Weighted cluster bounds for the Emery model on the CuO₂ plane

Spin-½ holes move on an infinite two-dimensional lattice with sites A, B and C in each cell. A is copper, and the rest oxygen. Each cell's bonds, with the far end's cell offset in brackets, are A–B, A–C, B–A(1,0), C–A(0,1). Coordination numbers are 4 for A, and 2 for B and C.

  H = −Σ_bonds t T_ij + Σ_sites [U d_i + ε n_i],

with T_ij = Σ_σ (c†_iσ c_jσ + h.c.), n_i = n_i↑ + n_i↓ and d_i = n_i↑ n_i↓. Here t = 1; U = 10, ε = 0 on A; U = 4, ε = 4 on B and C. There are n = 1/3 holes per site, or 1 per cell, and e is the ground-state energy per site. How well do clusters of 2 to 8 sites, and stars, bound e from below?

Bounds are rounded outwards (lower ones down, upper ones up), and levels are rounded down unless marked “about”. Unless stated otherwise, gaps and percentages come from the printed numbers.

Single bonds. Sharing each site's terms equally among its bonds writes H − μ Σ n_i, with μ = −1.4, as a sum of two-site operators h.
  4 per cell (1 = A, 2 = B): h = −T_12 + 2.5 d_1 + 2 d_2 + 0.35 n_1 + 2.7 n_2. Its covalent and two ionic singlets form [[3.05, −√2, −√2], [−√2, 3.2, 0], [−√2, 0, 7.4]]. With N = 0 to 4 holes the lowest levels are 0, −0.0180, 1.5196, 6.825 − 0.025√2969 ≥ 5.4627 and 10.6.
A cell has ⟨Σ n_i⟩ = 1, so e ≥ [4 × (−0.018) − 1.4]/3 ≥ −0.4907.

Stars. Give each site its own terms, with μ = 1.5, and half of each of its bonds. Its neighbours then enter through a single orbital 2, with hopping ½√(Σt²).
  A: Σt² = 4 × 1², so h = −T_12 + 10 d_1 − 1.5 n_1, with lowest levels 0, −2, −2.5079, 2.75 − 0.25√305 ≥ −1.6161 and 7 for N = 0 to 4.
  B and C: Σt² = 2 × 1², so h = −√0.5 T_12 + 4 d_1 + 2.5 n_1, with lowest levels 0, 1.25 − 0.25√33 ≥ −0.1862, −0.3629, 5.75 − 0.25√177 ≥ 2.4239 and 9 for N = 0 to 4.
So e ≥ [−2.5079 + 2 × (−0.3629) + 1.5]/3 = −0.5779.

Upper bounds come from trial states. Uncorrelated sites, filled at random so as to minimize just the on-site terms, have energy 0. A Hartree–Fock state in a doubled cell (local spins up to 0.43, hardly any net spin) gives e ≤ −0.2780. Separate strips holding 15/16 of the bonds, in matrix-product states of bond dimension 50, give e ≤ −0.2624. A gap is the distance from a lower bound to −0.2780, relative to the energy 0.2780 gained over the uncorrelated sites.

Anderson's clusters. Averaging a ground state over the lattice's symmetries keeps its energy and gives equivalent terms equal means. The equivalent sites are B ~ C. So if a cluster operator h has the same total coefficient, for each type of term, as one cell of H − μ Σ n_i, then 3e − μ = ⟨h⟩, which is at least the lowest level λ of h over all sectors of particle number and Sᶻ. Each bound has its own best μ, and a cluster's means refer to a mixture of the lowest states of h with the right density. The table gives the lower bound on e when each total is shared equally, and when the shares are optimized. Sites are named by position, so B10 is site B of cell (1,0).
row | sites | shape | bonds | largest sector | equal weights | optimized | gap | seconds
(a) | A00 B00 C00 | path | 2 | 9 | −0.4881 | −0.4881 | 76% | <0.1
(b) | A00 B00 A10 | path | 2 | 9 | −0.3471 | −0.3471 | 25% | <0.1
(c) | B01 C10 A11 B11 | star | 3 | 36 | −0.4006 | −0.4006 | 44% | <0.1
(d) | A00 B00 C00 A01 | path | 3 | 36 | −0.4011 | −0.3460 | 24% | <0.1
(e) | B01 C10 A11 B11 C11 | star | 4 | 100 | −0.3511 | −0.3511 | 26% | <0.1
(f) | A01 B01 C10 A11 B11 C11 | tree | 5 | 400 | −0.4144 | −0.3415 | 23% | 0.3
(g) | B00 B01 A10 B10 C10 A11 B11 | tree | 6 | 1225 | −0.3899 | −0.3372 | 21% | 0.9
(h) | A01 B01 A10 C10 A11 B11 C11 | tree | 6 | 1225 | −0.3733 | −0.3141 | 13% | 0.9
(i) | A00 B00 C00 A01 B01 A10 C10 A11 | 8-ring | 8 | 4900 | −0.3074 | −0.3074 | 11% | 2
(j) | A01 B01 A10 C10 A11 B11 C11 A12 | tree | 7 | 4900 | −0.3378 | −0.3005 | 8.1% | 7
With equal weights (c), (d), (e), (f), (g) and (h) each lose to some smaller cluster. At equal size, optimized (j) beats (i) despite having fewer bonds.

Number the sites as listed, from 1. Row (d) has bonds 12 13 34. Its optimized weights, at μ = −0.41, round to
  h = −0.1 T_12 − 1.97 T_13 − 1.93 T_34 + 5.26 d_1 + 4.74 d_4 − 0.38 d_2 + 8.38 d_3 + 0.21 n_2 + 8.61 n_3 + 0.18 n_1 + 0.23 n_4.
With 0, 1, 2, … holes the lowest levels are about 0.00, −0.626, −0.628, −0.613, −0.56, 3.11, 8.06, 18.86, 36.46. The proved minimum gives e ≥ [−0.6282 − 0.41]/3 ≥ −0.3461. A separate certificate, not shown, has less rounded coefficients, and its own minimum over all particle numbers gives −0.3460.

Row (f) has bonds 12 24 34 45 46. Its optimized weights, at μ = 0.77, round to
  h = −0.67 T_12 − 1.34 T_24 − 1.99(T_34 + T_45 + T_46)/3 − 0.17 d_1 + 10.17 d_4 + 4.45 d_2 + 3.55(d_3 + d_5 + d_6)/3 + 3.91 n_2 + 2.55(n_3 + n_5 + n_6)/3 + 0.2 n_1 − 0.97 n_4.
The levels are about 0.00, −1.796, −1.794, −1.796, −1.50, −0.54, 0.48, 2.39, 4.34, 7.01, 10.66, 19.08, 29.38. The proved minimum gives e ≥ [−1.7964 + 0.77]/3 ≥ −0.3422. A separate certificate with less rounded coefficients gives −0.3415.

Row (h) has bonds 12 25 34 45 56 57. In its certificate, at μ = 0.29, h is the sum over rows of the coefficient times the average of the operators.
operators | equal share | mean at equal shares (uncertified) | optimized coefficient, rounded
T_ij, total −4:
  T_12, T_34 | 1/3 | 0.58 | −1.44
  T_25, T_45 | 1/3 | 0.51 | −2
  T_56, T_57 | 1/3 | 0.40 | −0.56
d_i on A, total 10:
  d_1, d_3 | 2/3 | 0.002 | 2.3
  d_5 | 1/3 | 0.02 | 7.7
d_i on B and C, total 8:
  d_2, d_4 | 1/2 | 0.003 | 7.13
  d_6, d_7 | 1/2 | 0.00009 | 0.87
n_i on B and C, total 7.42:
  n_2, n_4 | 1/2 | 0.15 | 6.86
  n_6, n_7 | 1/2 | 0.05 | 0.56
n_i on A, total −0.29:
  n_1, n_3 | 2/3 | 0.80 | 0.21
  n_5 | 1/3 | 0.80 | −0.5
The levels are about 0.00, −1.10, −1.233, −1.232, −1.02, −0.69, −0.01, 0.78, 1.72, 2.90, 5.77, 9.81, 16.15, 23.70, 32.26. The proved minimum gives e ≥ [−1.2327 + 0.29]/3 ≥ −0.3143. A separate certificate with less rounded coefficients gives −0.3141. Equal weights let ⟨T_12⟩ exceed ⟨T_56⟩ by 0.18, and the optimum brings both to about 0.44.

Reweighting (h) gains 0.0592, or 62% of its gap at equal weights. By the unrounded bounds of separate runs, reweighting only n_i gives 41% of that gain, only T_ij gives 18% and only d_i gives 18%. Reweighting all but n_i gives 35%, all but T_ij gives 70% and all but d_i gives 86%.

The gap 0.0361 of (h) splits among the terms of H by the difference of their uncertified means:
term | coefficient per site | mean in the bound | in the best trial state | part of the gap
T_ij | −4/3 | 0.4402 | 0.3609 | 0.106
d_i on A | 10/3 | 0.0055 | 0.0016 | −0.013
d_i on B and C | 8/3 | 0.0013 | 0.0013 | 0.000
n_i on B and C | 8/3 | 0.0942 | 0.0728 | −0.057

Result: −0.3005 ≤ e ≤ −0.2780, a gap of 8.1%. The lower bound comes from row (j), by a separate certificate that is not shown.